Handy–Bessis bounds for a superconducting island with Josephson energy −5 cos φ + 1.2 cos 3φ − 0.8 cos 4φ

A superconducting island has H = 4n² + V in units of its charging energy e²/2C, with V = −5 cos φ + 1.2 cos 3φ − 0.8 cos 4φ. The phase φ has period 2π, and n = −i d/dφ counts Cooper pairs, with no cut-off. V has a local minimum of −4.60 at φ = 0; a local minimum of 3.00 at φ = π; local maxima of 5.20 at φ ≈ ±2.40. Bound the lowest level, E₀.

Bounds, including derived ones, are rounded outwards (lower ones down, upper ones up). Widths come from the printed numbers.

The lowest state has no node, so cₜ = ∫ψ cos tφ dφ are the moments of a positive measure. For a test function h, (H − E)h = R with
  R = −4h″ + (−5 cos φ + 1.2 cos 3φ − 0.8 cos 4φ − E)h.
At E = E₀, ∫Rψ dφ = 0. Taking h = cos tφ gives
  −0.4cₜ₊₄ + 0.6cₜ₊₃ − 2.5cₜ₊₁ + [4t² − E]cₜ − 2.5cₜ₋₁ + 0.6cₜ₋₃ − 0.4cₜ₋₄ = 0
With c₀ = 1, in terms of E, c₁, c₂ and c₃,
  c₄ = −1.25E − 6.25c₁ + 1.5c₃
  c₅ = −6.25 − 1.875E + 0.625c₁ − 2.5Ec₁ − 4.75c₂ + 1.25c₃
  c₆ = (−150 − 45E − 61c₁ − 60Ec₁ + 510c₂ − 40Ec₂ − 70c₃)/16
  c₇ = (−402 + 115E + 1035c₁ − 180Ec₁ + 1330c₂ − 120Ec₂ + 2370c₃ − 80Ec₃)/32
  c₈ = (1230 − 11705E + 200E² − 61049c₁ + 1460Ec₁ + 5890c₂ − 360Ec₂ + 21570c₃ − 480Ec₃)/64

Their Toeplitz matrix must be positive. Where that fails, some h has R > 0, which the integral above forbids at E₀. At E = −2.8,
  h = 31 + 20 cos φ + cos 2φ
  h″ = −20 cos φ − 4 cos 2φ
  R = 36.8 − 20.9 cos φ − 19.6 cos 2φ + 26.7 cos 3φ − 12.8 cos 4φ − 7.4 cos 5φ − 0.4 cos 6φ
R is positive, with minimum 2.4 at φ = 0. As h > 0 too, the local energy E + R/h exceeds E, and E₀ > −2.8 (Barta).
At E = −2.126,
  h = 3361 + 2820 cos φ + 296 cos 2φ − 56 cos 3φ + 13 cos 4φ + 10 cos 5φ + cos 6φ
  h″ = −2820 cos φ − 1184 cos 2φ + 504 cos 3φ − 208 cos 4φ − 250 cos 5φ − 36 cos 6φ
  R = 56.686 − 65.88 cos φ + 34.496 cos 2φ − 1.756 cos 3φ − 22.162 cos 4φ + 35.86 cos 5φ − 30.874 cos 6φ + 27.7 cos 7φ + 0.8 cos 8φ − 3.4 cos 9φ − 0.4 cos 10φ
R is positive, with minimum 2.4 at φ ≈ ±0.476. Also h > 0, so E₀ > −2.126.
At E = −1.6,
  h = −10 − 10 cos φ − cos 2φ
  h″ = 10 cos φ + 4 cos 2φ
  R = 9 − 4.1 cos φ + 1.8 cos 2φ − 5.5 cos 3φ + 2 cos 4φ + 3.4 cos 5φ + 0.4 cos 6φ
R is positive, with minimum 1.4 at φ ≈ ±1.96. Here h < 0, so the local energy E + R/h is below E, and E₀ < −1.6.
At E = −2.113,
  h = −3403 − 2880 cos φ − 300 cos 2φ + 55.7 cos 3φ − 13 cos 4φ − 10 cos 5φ − cos 6φ
  h″ = 2880 cos φ + 1200 cos 2φ − 501.3 cos 3φ + 208 cos 4φ + 250 cos 5φ + 36 cos 6φ
  R = 48.081 − 46.52 cos φ + 13.25 cos 2φ − 26.8059 cos 3φ + 20.681 cos 4φ − 14.13 cos 5φ + 32.307 cos 6φ − 27.58 cos 7φ − 0.8 cos 8φ + 3.4 cos 9φ + 0.4 cos 10φ
R is positive, with minimum 2.3 at φ = 0. Here h < 0, so the local energy E + R/h is below E, and E₀ < −2.113.
The table has the best bounds found as more moments are used, each with an exactly checked h. Diagonalization guides the search for E. The interval's width is relative to the first excitation energy, E₁ − E₀ ≈ 5.38.

moments up to | largest parity block | E₀ | width | seconds
harmonic 4 | 3 | [−4.7, 5.3] | 1.9 | 0.03
harmonic 6 | 4 | [−2.60, −1.72] | 0.16 | 0.03
harmonic 8 | 5 | [−2.32, −1.90] | 0.078 | 0.04
harmonic 10 | 6 | [−2.1242, −2.1145] | 0.0018 | 0.05
harmonic 12 | 7 | [−2.1200, −2.1186] | 2.6×10⁻⁴ | 0.06
harmonic 14 | 8 | [−2.119338, −2.119317] | 3.9×10⁻⁶ | 0.08
harmonic 16 | 9 | [−2.1193284, −2.1193270] | 2.6×10⁻⁷ | 0.09
harmonic 20 | 11 | [−2.11932769, −2.11932768] | 1.9×10⁻⁹ | 0.2

Perturbation theory about the free island multiplies its lowest state by 1 + h₁ + h₂ + …, with
  h₁ = (300 cos φ − 8 cos 3φ + 3 cos 4φ)/240
  h₂ = (−117600 cos φ + 3234000 cos 2φ + 333200 cos 3φ − 294000 cos 4φ + 119952 cos 5φ + 3136 cos 6φ − 2400 cos 7φ + 441 cos 8φ)/22579200
Its partial sums, of the terms as rounded, compare with the best bounds on E₀ as follows.

order | energy term | sum | (sum − nearer bound)/(E₁ − E₀)
0 and 1 | 0 | 0 | 0.39
2 | −3.15 | −3.15 | −0.19
3 | 13/480 ≈ 0.03 | −3.12 | −0.19
4 | ≈ 2.29 | −0.83 | 0.24
5 | ≈ −0.05 | −0.88 | 0.23
6 | ≈ −3.42 | −4.30 | −0.41

Let E* be the lowest level for V = −2.5 cos φ + 1.2 cos 3φ − 0.8 cos 4φ. With test functions h,
  R = −4h″ + (−2.5 cos φ + 1.2 cos 3φ − 0.8 cos 4φ − E)h
  −0.4cₜ₊₄ + 0.6cₜ₊₃ − 1.25cₜ₊₁ + [4t² − E]cₜ − 1.25cₜ₋₁ + 0.6cₜ₋₃ − 0.4cₜ₋₄ = 0
  c₄ = −1.25E − 3.125c₁ + 1.5c₃
  c₅ = (−50 − 30E + 85c₁ − 40Ec₁ − 26c₂ + 20c₃)/16
  c₆ = (−150 − 90E + 203c₁ − 120Ec₁ + 1170c₂ − 80Ec₂ − 40c₃)/32
At E = −0.9,
  h = 153 + 80 cos φ + 3 cos 2φ − 4 cos 3φ + cos 4φ
  h″ = −80 cos φ − 12 cos 2φ + 36 cos 3φ − 16 cos 4φ
  R = 34.9 + 9.75 cos φ + 2.5 cos 2φ − cos 3φ − 4.5 cos 4φ − 31.45 cos 5φ − 3.6 cos 6φ + 2.2 cos 7φ − 0.4 cos 8φ
R is positive, with minimum 1.0 at φ ≈ ±1.28. Also h > 0, so E* > −0.9.
At E = −0.4,
  h = −214 − 120 cos φ − 5 cos 2φ + 5 cos 3φ − cos 4φ
  h″ = 120 cos φ + 20 cos 2φ − 45 cos 3φ + 16 cos 4φ
  R = 67.8 + 7.65 cos φ − 8.25 cos 2φ − 19.3 cos 3φ + 28.55 cos 4φ + 46.25 cos 5φ + 5 cos 6φ − 2.6 cos 7φ + 0.4 cos 8φ
R is positive, with minimum 4.9 at φ ≈ ±0.627. Here h < 0, so the local energy E + R/h is below E, and E* < −0.4.
Moments up to harmonic 20 put E* in [−0.68506754, −0.68506753], and E* − E₀ in [1.43426014, 1.43426016].